A sum of squares for a Heisenberg magnet on a graph of seven sites and twelve bonds

Site i has spin sᵢ and spin vector Sᵢ (ħ = 1). Enclose the lowest eigenvalue E₀ of
  (a) H = 3S₁·S₂ + 3S₁·S₃ + S₂·S₃ + 3S₂·S₄ + 3S₂·S₅ + 3S₂·S₆ + 3S₃·S₄ + 3S₃·S₅ + 3S₃·S₆ + S₄·S₆ + S₅·S₆ + S₆·S₇, with all spins 1/2
  (b) H = 5S₁·S₂ + 5S₁·S₃ + 4S₂·S₃ + S₂·S₄ + S₂·S₅ + S₂·S₆ + S₃·S₄ + S₃·S₅ + S₃·S₆ + 5S₄·S₆ + 5S₅·S₆ + S₆·S₇, with all spins 1/2

Bounds are rounded outwards (lower ones down, upper ones up). Percentages come from the rounded numbers as printed.

(a) The aim is to write the energy as a constant plus squares A†A, whose means cannot be negative. Write [i j] for 4Sᵢ·Sⱼ. For spins ½, [i j]² = 3 − 2[i j] and [i j][j k] + [j k][i j] = 2[i k]. H is unchanged by the site permutations (2 3) and (4 5). Average the ground state over the group that these generate, and write ≃ between operators that then have equal means. Let K = 4H ≃ 6[1 2] + [2 3] + 12[2 4] + 6[2 6] + 2[4 6] + [6 7], and take
  A₁ = 10 − 3[1 6] + [1 7] + 3[6 7]
    A₁² = 157 − 72[1 6] + 36[6 7]
  A₂ = 4 + [1 3] + 2[2 3] + [3 4] + [3 5] + [3 6]
    A₂² = 40 + 6[1 3] + 8[2 3] + 6[3 4] + 6[3 5] + 6[3 6] + 4[1 2] + 2[1 4] + 2[1 5] + 2[1 6] + 4[2 4] + 4[2 5] + 4[2 6] + 2[4 5] + 2[4 6] + 2[5 6] ≃ 40 + 10[1 2] + 8[2 3] + 20[2 4] + 10[2 6] + 4[1 4] + 2[1 6] + 2[4 5] + 4[4 6]
Let W = A₁² + 36A₂², and compare it with the energy term by term:
operator | coefficient in W | in 60K
[1 2] | 36·10 = 360 | 360
[2 3] | 36·8 = 288 | 60
[2 4] | 36·20 = 720 | 720
[2 6] | 36·10 = 360 | 360
[4 6] | 36·4 = 144 | 120
[6 7] | 36 | 60
[1 6] | −72 + 36·2 = 0 | 0
[1 4] | 36·4 = 144 | 0
[4 5] | 36·2 = 72 | 0
1 | 157 + 36·40 = 1597 | 0
So 60K ≃ W − 1597 − 228[2 3] − 24[4 6] + 24[6 7] − 144[1 4] − 72[4 5]. As ⟨W⟩ ≥ 0 and each bracket is −3 or 1, 4E₀ ≥ (−1597 − 228 − 24 − 72 − 144 − 72)/60 = −2137/60 ≥ −35.6167.

For an upper bound, take the state with
  S₁ + S₄ + S₅ + S₆ (spin 2) and S₂ + S₃ + S₇ (spin 3/2) coupled to spin 1/2 up, with scalar product −9/2 and ⟨S₁ᶻ⟩ = ⟨S₄ᶻ⟩ = ⟨S₅ᶻ⟩ = ⟨S₆ᶻ⟩ = 1/4, ⟨S₂ᶻ⟩ = ⟨S₃ᶻ⟩ = ⟨S₇ᶻ⟩ = −1/6
In a group of sites at its largest spin p, Sᵢ acts as sᵢ/p times the group's spin, and an inner bond gives sᵢsⱼ. The moments follow from a rule: if spins p and q are coupled to total spin S with Sᶻ = S, the first has the mean z component [S(S+1) + p(p+1) − q(q+1)]/(2S + 2). This gives ⟨H⟩ = 3·(−3/8) + 3·(−3/8) + 1/4 + 3·(−3/8) + 3·(−3/8) + 3·(−3/8) + 3·(−3/8) + 3·(−3/8) + 3·(−3/8) + 1/4 + 1/4 − 3/8 = −69/8 = −8.625.

Hence −8.9042 ≤ E₀ ≤ −8.625, a gap of 3.2% of the trial energy's depth below the spectrum's mean (at 0). Numerically (uncertified) E₀ ≈ −8.7193, so the lower bound has 66% of the slack.

(b) Average as before. Let K = 4H ≃ 10[1 2] + 4[2 3] + 4[2 4] + 2[2 6] + 10[4 6] + [6 7], and take
  A₁ = 12 + 3[4 6] + 3[5 6] + [6 7]
    A₁² = 201 + 54[4 6] + 54[5 6] + 22[6 7] + 18[4 5] + 6[4 7] + 6[5 7] ≃ 201 + 108[4 6] + 22[6 7] + 18[4 5] + 12[4 7]
  A₂ = 7 + [1 5] + 6[1 6] + 5[2 6] + 4[3 6] + 3[4 6] + 3[5 6]
    A₂² = 337 + 48[1 5] + 18[1 6] + 20[2 6] + 24[3 6] + 24[4 6] + 36[5 6] + 10[1 5][2 6] + 8[1 5][3 6] + 6[1 5][4 6] + 60[1 2] + 48[1 3] + 36[1 4] + 40[2 3] + 30[2 4] + 30[2 5] + 24[3 4] + 24[3 5] + 18[4 5] ≃ 337 + 84[1 4] + 18[1 6] + 44[2 6] + 60[4 6] + 18[1 4][2 6] + 6[1 4][5 6] + 108[1 2] + 40[2 3] + 108[2 4] + 18[4 5]
  A₃ = 11 − 3[1 5] + 3[3 6] + 2[4 6] + 3[5 6]
    A₃² = 214 − 84[1 5] + 48[3 6] + 36[4 6] + 48[5 6] − 18[1 5][3 6] − 12[1 5][4 6] − 18[1 6] + 12[3 4] + 18[3 5] + 12[4 5] ≃ 214 − 84[1 4] + 48[2 6] + 84[4 6] − 18[1 4][2 6] − 12[1 4][5 6] − 18[1 6] + 30[2 4] + 12[4 5]
  A₄ = 3 + [1 2] + [1 3] + [2 3]
    A₄² = 18 + 6[1 2] + 6[1 3] + 6[2 3] ≃ 18 + 12[1 2] + 6[2 3]
Let W = 2A₁² + A₂² + A₃² + 21A₄²:
operator | in W | in 36K
[1 2] | 108 + 21·12 = 360 | 360
[2 3] | 40 + 21·6 = 166 | 144
[2 4] | 108 + 30 = 138 | 144
[2 6] | 44 + 48 = 92 | 72
[4 6] | 2·108 + 60 + 84 = 360 | 360
[6 7] | 2·22 = 44 | 36
[4 5] | 2·18 + 18 + 12 = 66 | 0
[4 7] | 2·12 = 24 | 0
[1 4] | 84 − 84 = 0 | 0
[1 6] | 18 − 18 = 0 | 0
[1 4][2 6] | 18 − 18 = 0 | 0
[1 4][5 6] | 6 − 12 = −6 | 0
1 | 2·201 + 337 + 214 + 21·18 = 1331 | 0
So 36K ≃ W − 1331 − 22[2 3] + 6[2 4] − 20[2 6] − 8[6 7] − 66[4 5] − 24[4 7] + 6[1 4][5 6]. Thus 4E₀ ≥ (−1331 − 22 − 18 − 20 − 8 − 66 − 24 − 18)/36 = −1507/36 ≥ −41.8612.

For an upper bound, take a + b + c + d, where a = (1,2)(3,4)(5,6), b = (1,2)(3,5)(4,6), c = (1,3)(2,4)(5,6), d = (1,3)(2,5)(4,6) are products of singlets (↑↓ − ↓↑)/√2, with the free spin up. Between two of them, Sᵢ·Sⱼ is −3/4 or 3/4 times the overlap if their bonds link i to j in an odd or even number of steps, and otherwise 0. So
  ⟨a|H|a⟩ = (3/4)(−5 − 1 − 5) = −33/4
  ⟨a|b⟩ = 1/2, ⟨a|H|b⟩ = (3/8)(−5 − 1 − 1 + 1 − 5 − 5) = −6
  ⟨a|c⟩ = 1/2, ⟨a|H|c⟩ = (3/8)(−5 − 5 + 4 − 1 − 1 − 5) = −39/8
  ⟨a|d⟩ = 1/4, ⟨a|H|d⟩ = (3/16)(−5 − 5 + 4 − 1 − 1 + 1 − 1 − 1 + 1 − 5 − 5) = −27/8
  ⟨b|H|b⟩ = (3/4)(−5 − 1 − 5) = −33/4
  ⟨b|c⟩ = 1/4, ⟨b|H|c⟩ = (3/16)(−5 − 5 + 4 − 1 − 1 + 1 − 1 − 1 + 1 − 5 − 5) = −27/8
  ⟨b|d⟩ = 1/2, ⟨b|H|d⟩ = (3/8)(−5 − 5 + 4 − 1 − 1 − 5) = −39/8
  ⟨c|H|c⟩ = (3/4)(−5 − 1 − 5) = −33/4
  ⟨c|d⟩ = 1/2, ⟨c|H|d⟩ = (3/8)(−5 − 1 − 1 + 1 − 5 − 5) = −6
  ⟨d|H|d⟩ = (3/4)(−5 − 1 − 5) = −33/4
and ⟨H⟩ = [−33/4 + 2·(−6) + 2·(−39/8) + 2·(−27/8) − 33/4 + 2·(−27/8) + 2·(−39/8) − 33/4 + 2·(−6) − 33/4]/[1 + 2·(1/2) + 2·(1/2) + 2·(1/4) + 1 + 2·(1/4) + 2·(1/2) + 1 + 2·(1/2) + 1] = −10.

Hence −10.4653 ≤ E₀ ≤ −10, a gap of 4.7% of the trial energy's depth below the spectrum's mean (at 0). Numerically E₀ ≈ −10.0428, so the lower bound has 91% of the slack.